Bose–Hubbard model on the fluorite lattice at filling 1

Each site of the infinite fluorite lattice (fcc A sites, bonded to B sites in all the tetrahedral holes) holds any number of bosons, n = b†b. An A site (1/3 of all) has 8 neighbours, and a B site has 4 neighbours.
H = −Σ_⟨ij⟩ K_ij + Σ u_i, with K_ij = b_i†b_j + h.c. and u = 20n(n − 1).
Bound e, the lowest energy per site at mean density ⟨n⟩ = 1.

Bounds and percentage ranges are rounded outwards (lower ends down, upper ends up). Gaps and other percentages come from the printed numbers.

Anderson's bound writes H as a sum of overlapping cluster Hamiltonians h, each at least its lowest level. A chemical potential handles the density: replacing u by v = u − 20n shifts e by −20. Each h conserves N = Σ n, so small N can be diagonalized (levels at or near the minimum are rounded down, to certified floors). For the tail of large N, h is bounded by a sum of one-site floors, since ±K_ij ≤ n_i + n_j.
A bond, from A to B, has h = −K₁₂ + (1/8)v₁ + ¼v₂. On |0, 2⟩, |1, 1⟩, |2, 0⟩ it is [0, −√2, 0; −√2, −15/2, −√2; 0, −√2, 0]. For N = 0…2 the lowest levels are 0, −5.351, −8.0001. For whole n the floor is 2.5n² − 6n ≥ 2n − 6 on A and 5n² − 11n ≥ 2n − 8 on B, so h ≥ 2N − 14, which is at least −8 from N = 3 on. So e ≥ 20 + 8/3 × (−8.0001) ≥ −1.334.

For the star of bonds around an A site, let h be 0.82u − 14.3n at the centre, plus the mean of 0.54u − 4.6n − 4.4K over its 8 neighbours. For N = 0…14 the lowest levels are 0, −14.474, −15.453, −16.338, −17.132, −17.834, −18.441, −18.944, −19.329, −19.5671, −18.224, −16.659, −14.909, −12.987, −10.894. For whole n the floor is 16.4n² − 35.1n ≥ 1.8n − 20.5 on the centre and 1.35n² − 2.475n ≥ 1.8n − 3.15 on each of 8 tips, so h ≥ 1.8N − 45.7, which is at least −18.7 from N = 15 on.
For the star of bonds around a B site, let h be 0.73u − 13.3n at the centre, plus the mean of 0.09u − 0.65n − 1.8K over its 4 neighbours. For N = 0…10 the lowest levels are 0, −13.361, −13.681, −13.937, −14.121, −14.2143, −13.746, −13.148, −12.42, −11.537, −10.252. For whole n the floor is 14.6n² − 29.7n ≥ 1.185n − 16.285 on the centre and 0.45n² − 1.0625n ≥ 1.185n − 2.695 on each of 4 tips, so h ≥ 1.185N − 27.065, which is at least −14.03 from N = 11 on.
The stars add up to H with u replaced by u − 15.6n, so e ≥ 15.6 + 1/3 × (−19.5671) + 2/3 × (−14.2143) ≥ −0.399.

Trial states bound e from above. The best Gutzwiller product of one-site states that was found has n = 1. On-site energy 0 and hopping 0 give e ≤ 0.000. Products of clusters of 2 and 1 sites, holding 1/8 of the bonds, give −0.033. Those of 4 sites, holding 5/16 of the bonds, give −0.083. A pair gas starts from n = 1 everywhere, with energy 0. Exciting a bond to (|2, 0⟩ + |0, 2⟩)/√2 costs Δ = 40, with matrix element τ = 2. Let ψ be the square root of a distribution that excites disjoint bonds with weight y² each, y = 0.049. As ψ ≥ 0 and no off-diagonal element of H is positive, other hops can be dropped, and a bond that is excited with probability w adds at most w(Δ − 2τ/y). The monomer–dimer recursion gives w ≥ 0.002339. With 8/3 bonds per site that adds at most −0.259, so e ≤ −0.259.

In the table, a cluster's bonds first have equal weights within a class, each with its share of its ends. Then each u, n and bond gets its own weight. The chemical potential is optimized for every entry. Sectors up to the listed N (lower for a row's smaller clusters) are certified one by one, on symmetric states, which hold the lowest level by Perron–Frobenius. Gaps from the reweighted bounds to −0.259 are relative to T = 0.509, the size of the retained hopping energy in the pair gas.
clusters | sites | N ≤ | states in the largest sector | e ≥ (equal) | e ≥ (reweighted) | gap | seconds
bonds | 2 | 24 | 25 | −1.334 | −1.334 | 211% | 0.1
4-rings | 4 | 8 | 55 | −0.745 | −0.745 | 95% | 0.08
two 4-rings on one bond | 6 | 13 | 4368 | −0.624 | −0.542 | 56% | 3
stars | 9, 5 | 19 | 1665 | −0.484 | −0.399 | 28% | 2

Once averaged over the lattice's symmetries, a state has the same ⟨n⟩, ⟨u⟩ and ⟨K⟩ throughout each class, and reweighting exploits that. The optimum of the equally weighted stars has these uncertified averages:
part | averages | its best share of the class's u or K
α: 1 A site of degree 8 | ⟨n⟩ = 1.00, ⟨u⟩ = 1.18 | 0.82
β: 8 B sites of degree 1 | ⟨n⟩ = 1.00, ⟨u⟩ = 0.24 | 0.27
8 bonds α–β | ⟨K⟩ = 0.38 | 0.55
γ: 1 B site of degree 4 | ⟨n⟩ = 1.00, ⟨u⟩ = 0.71 | 0.73
δ: 4 A sites of degree 1 | ⟨n⟩ = 1.00, ⟨u⟩ = 0.38 | 0.18
4 bonds γ–δ | ⟨K⟩ = 0.42 | 0.45
After reweighting, ⟨u⟩ = 0.86 on A sites, ⟨u⟩ = 0.43 on B sites and ⟨K⟩ = 0.36 to 0.37 on bonds. Leaving the weights of n, of u or of the bonds unoptimized gives −0.434, −0.483 or −0.404. With all weights free, also making equivalent sites agree on every P(n) up to n = 4 adds nothing visible. Thus −0.399 ≤ e ≤ −0.259, and the Gutzwiller bound is too high by 50% to 79% of T.

With the hopping scaled by s, using reweighted stars:
s | e ≥ | Gutzwiller e ≤ | its largest |⟨b⟩|
1/4 | −0.019 | 0.000 | 0
1/2 | −0.081 | 0.000 | 0
3/4 | −0.201 | 0.000 | 0
5/4 | −0.695 | −0.004 | 0.25
3/2 | −1.109 | −0.231 | 0.60
2 | −2.303 | −1.338 | 0.80
As e is concave in s, the true hopping energy at s = 1 is at least (−1.109 + 0.259)/0.5 = −1.7 and at most (−0.259 + 0.081)/0.5 = −0.356.